Bounds on ground-state correlations in the spinless t–V model on the square-octagon lattice at n = 1/2

Spinless fermions move on an infinite two-dimensional lattice with sites A, B, C and D in each cell. Each cell's bonds, with the far end's cell offset in brackets, are of two types:
  α (in squares): A–B, A–D, B–C, C–D, with t = 1
  β (between squares): A–C(1,0), B–D(0,1), with t = 1.5
Each site has three bonds.

  H = Σ_bonds [−t T_ij + V q_i q_j],

with T_ij = c†_i c_j + h.c. and q_i = n_i − ½. Here V = 1. There are n = 1/2 fermions per site, or 2 per cell, and e is the ground-state energy per site. What can be proved about ⟨q(A00) q(C10)⟩ and ⟨T(A00,C10)⟩ and about other local means, in any ground state averaged over the translations and point symmetries of H? Sites are named by position, so B10 is site B of cell (1,0).

Bounds and proved ranges are rounded outwards (lower ends down, upper ends up). Percentages and ratios come from the printed numbers.

Averaging also over the particle–hole symmetry changes none of the means bounded here. The state's expectation values (moments) have the given density, and obey four more kinds of constraint. Minimizing and maximizing a mean over all symmetric moments that do so is a semidefinite program, whose dual certifies the range.

Positivity: ⟨O†O⟩ ≥ 0 for every O on one bond, and for all linear combinations of the following. Operators are taken from windows: those of radius 0 to 6, counted in bonds, around the sites A00 C10 hold 2, 6, 12, 22, 34, 48 and 66 sites. The largest supplies c_i. That of radius 4 supplies n_i; c†_i c_j; c_i c_j; q_i c_j. Here a pair i, j is a bond. Adjoints are included. Positivity is also imposed for all O on the sites A01 B10 A11 B11 C11 D11 D12. These involve 823 moments and give e ≥ −1.0507.

Energy: a ground state lies below every trial state. Uncorrelated sites, filled at random, have energy 0. A Hartree–Fock state in a doubled cell (densities that differ by up to 0.22 on equivalent sites) gives e ≤ −1.0147. Separate strips holding 8/9 of the bonds, in matrix-product states of bond dimension 50, give e ≤ −0.9973. So the moments' energy is held below −1.0147.

Stationarity: ⟨[H, O]⟩ = 0 for every number-conserving O. A search among O of low degree gave 17 independent equations with no new moments, raising the bound to −1.0503.

Stability: the state is a ground state of H − μN for some chemical potential μ, so ⟨O†[H − μN, O]⟩ ≥ 0. This is imposed for linear combinations of one-site operators from the window of radius 4. Particle–hole symmetry allows μ = 0, so they may add or remove particles. For Hermitian O it is the sum rule ⟨[O, [H, O]]⟩ ≥ 0:
  O = q(A00) gives 2⟨T(A00,B00)⟩ + 1.5⟨T(A00,C10)⟩ ≥ 0.

The table has the proved ranges as constraints are added, and then as some are weakened again.
constraints | ⟨q(A00) q(C10)⟩ | ⟨T(A00,C10)⟩ | seconds
single bonds and energy | −0.250 to 0.250 | −0.481 to 1.000 | <0.1
positivity and energy | −0.227 to −0.098 | 0.532 to 0.924 | 6
+ stationarity | −0.206 to −0.106 | 0.585 to 0.875 | 6
+ stability | −0.206 to −0.106 | 0.585 to 0.875 | 6
no energy ceiling | −0.217 to −0.050 | 0.208 to 0.881 | 6
no energy ceiling and no stability | −0.250 to 0.250 | −0.836 to 0.884 | 5
For ⟨q(A00) q(C10)⟩, stationarity narrows the range by 22%. With no ceiling it is 1.7 times as wide, and there stability cuts 67% of the range. For ⟨T(A00,C10)⟩, stationarity narrows the range by 26%. With no ceiling it is 2.3 times as wide, and there stability cuts 61% of the range.

With all constraints, the proved ranges are these, beside uncertified values.
mean | bonds apart | proved range | best trial state
⟨T(A00,C10)⟩ | 1 | 0.585 to 0.875 | 0.781
⟨T(A00,B00)⟩ | 1 | 0.218 to 0.414 | 0.310
⟨q(A00) q(C10)⟩ | 1 | −0.206 to −0.106 | −0.165
⟨q(A00) q(B00)⟩ | 1 | −0.109 to −0.018 | −0.037
⟨q(A00) q(C00)⟩ | 2 | −0.046 to 0.086 | 0.013
⟨q(A00) q(D01)⟩ | 2 | −0.024 to 0.078 | 0.011

The ranges prove, for instance, ⟨T(A00,C10)⟩ > ⟨T(A00,B00)⟩. The energy itself is known to 3.5% of the 1.0147 gained over the uncorrelated sites: −1.0503 ≤ e ≤ −1.0147.